Pairing of 11 active nucleons in orbits of a spherical Nilsson potential: quasi-spin bounds

Above a frozen core, the model keeps five levels (2s1/2, 0h9/2, 0i13/2, 1f7/2, 1f5/2) at ε = 0, 4, 4.8, 4.9, 8.2 MeV, with room for 1, 5, 7, 4, 3 time-reversed pairs. Of the 11 nucleons, one in 0h9/2 stays unpaired (seniority 1), and its fixed energy 4 is left out. With p_j pairs in level j, and S₊ = Σ S_j₊ creating a pair in any state,
H = 8 p₂ + 9.6 p₃ + 9.8 p₄ + 16.4 p₅ − G S₊S₋, G = 0.2 MeV.
Bound the lowest energy E in this sector.

Bounds are rounded outwards (lower ones down, upper ones up), and the terms that go into them to the safe side. Gaps come from the printed numbers, unless stated otherwise.

Blocking leaves Ω = 1, 4, 7, 4, 3 places for 5 pairs. The levels are quasi-spins 1/2, 2, 7/2, 2, 3/2, with S_j₊S_j₋ = p_j(Ω_j − p_j + 1). The Fermi sea p = (1, 4, 0, 0, 0) gives E ≤ 32 − 0.2·(1·1 + 4·1) = 31. The total quasi-spin is ≤ 19/2, so its Casimir gives S₊S₋ ≤ 5·15 = 75 and E ≥ 32 − 0.2·75 = 17. The state φ that attains 75 fills each level to 5/19, and has energy (5/19)·187.6 − 15 ≤ 34.37.

Schur complement. The state φ draws 5 of 19 places without replacement, so its energy variance is (5·14/18)·[2092.16/19 − (187.6/19)²] ≤ 49.094. Orthogonal to φ the quasi-spin is ≤ 17/2, so S₊S₋ ≤ 4·14 and H ≥ 32 − 0.2·56 = 20.8. With φ's energy rounded down, the lower root of (34.368 − E)(20.8 − E) = 49.094 gives E ≥ 17.83.

Cauchy–Schwarz. With weights w = 0.12, 0.27, 0.32, 0.23, 0.06 of sum 1, S₊S₋ ≤ Σ S_j₊S_j₋/w_j, so H ≥ Σ f_j(p_j) with convex f_j:
f₁ = −(0.2/0.12) p(2 − p), increments −1.67
f₂ = 8 p − (0.2/0.27) p(5 − p), increments 5.04, 6.52, 8.00, 9.48
f₃ = 9.6 p − (0.2/0.32) p(8 − p), increments 5.23, 6.48, 7.73, 8.98, 10.23, 11.48, 12.73
f₄ = 9.8 p − (0.2/0.23) p(5 − p), increments 6.32, 8.06, 9.80, 11.54
f₅ = 16.4 p − (0.2/0.06) p(4 − p), increments 6.40, 13.07, 19.73
The 5 smallest increments end at 6.40 (next: 6.48) and give p = (1, 1, 1, 1, 1), so E ≥ −1.667 + 5.037 + 5.225 + 6.321 + 6.4 ≥ 21.31.

Two-level pieces. Write H as a sum of four pieces, each with one step of the spectrum and a share of G, so that E is at least the sum of their minima. With q pairs above level k, a piece is tridiagonal in q, for two quasi-spins that Perron–Frobenius makes maximal.
k | piece | quasi-spins | q | lowest ≥
1 | 8 q − 0.052 S₊S₋ | 1/2, 9 | 4 to 5 | 28.802
2 | 1.6 q − 0.102 S₊S₋ | 5/2, 7 | 0 to 5 | −2.929
3 | 0.2 q − 0.008 S₊S₋ | 6, 7/2 | 0 to 5 | −0.410
4 | 6.6 q − 0.038 S₊S₋ | 8, 3/2 | 0 to 3 | −2.319
Piece 1 has diagonal (28.828, 36.36) and off-diagonal −0.052·(√70). Shifted by −28.802, its pivots are 0.0260, 0.28 > 0.
Piece 2 has diagonal (−0.51, −0.644, −0.37, 0.312, 1.402, 2.9) and off-diagonal −0.102·(√70, √208, 18, √352, √250). Shifted by 2.929, its pivots are 2.42, 1.98, 1.47, 0.945, 0.456, 0.13 > 0.
Piece 4 has diagonal (−2.28, 4.51, 11.452, 18.546) and off-diagonal −0.038·(√180, √208, √126). Shifted by 2.319, its pivots are 0.0390, 0.164, 11.9, 21 > 0.
Summing all four, E ≥ 23.14.

Barta. No off-diagonal element of H is positive, so E is at least the least local energy Hψ/ψ of any ψ > 0. With the amplitude Π x_j^p_j on each placement of the 5 pairs, Hψ/ψ = Σ 2ε_j p_j − G[5 + (Σ p_j/x_j)(Σ (Ω_j − p_j) x_j)]. For x = 1, 0.2256, 0.1315, 0.1249, 0.05602, the five lowest of the 84 fillings p and the highest are
(0, 0, 0, 2, 3): 68.8 − 0.2·(5 + 69.566·3.0727) ≥ 25.04
(1, 0, 0, 4, 0): 39.2 − 0.2·(5 + 33.026·1.99096) ≥ 25.04
(1, 4, 0, 0, 0): 32 − 0.2·(5 + 18.731·1.58816) ≥ 25.05
(1, 0, 1, 3, 0): 39 − 0.2·(5 + 32.624·1.98436) ≥ 25.05
(1, 0, 2, 2, 0): 38.8 − 0.2·(5 + 32.222·1.97776) ≥ 25.05
(1, 1, 0, 0, 3): 57.2 − 0.2·(5 + 58.985·2.0969) ≥ 31.46
So E ≥ 25.04.

The projected BCS state (S₁₊ + 0.18 S₂₊ + 0.11 S₃₊ + 0.1 S₄₊ + 0.034 S₅₊)⁵|blocked⟩/5! has a squared norm of about 0.000110, the t⁵ coefficient of (1 + t) (1 + 0.0324 t)⁴ (1 + 0.0121 t)⁷ (1 + 0.01 t)⁴ (1 + 0.001156 t)³. It has ⟨p⟩ ≈ 0.966, 1.76, 1.49, 0.722, 0.0708 and, from unrounded values, Σ 2ε_j⟨p_j⟩ ≤ 36.54473 and ⟨S₊S₋⟩ ≥ 54.92174, so E ≤ 36.54473 − 0.2·54.92174 ≤ 25.5604. Barta's least and greatest local energies Hψ/ψ for a converged ψ > 0 (84 components, 20 ms) give 25.5522 ≤ E ≤ 25.5523, with ⟨p⟩ ≈ 0.965, 1.78, 1.44, 0.746, 0.0715. That upper bound is a gain of 5.4477 MeV on the sea, of which this projected state misses 0.15%.

The column G = 0.2 gives the gap from each lower bound above to 25.5523, as a share of that gain. The other two use their own gains, and retuned, unrounded bounds.
method | G = 0.05 | G = 0.2 | G = 0.8 | time
Casimir | 2692% | 157% | 34% | <1 ms
Schur | 3995% | 142% | 12% | <1 ms
Cauchy–Schwarz | 305% | 78% | 36% | 70 ms
two-level pieces | 102% | 44% | 6.2% | 50 ms
Barta | 200% | 9.4% | 0.80% | 50 ms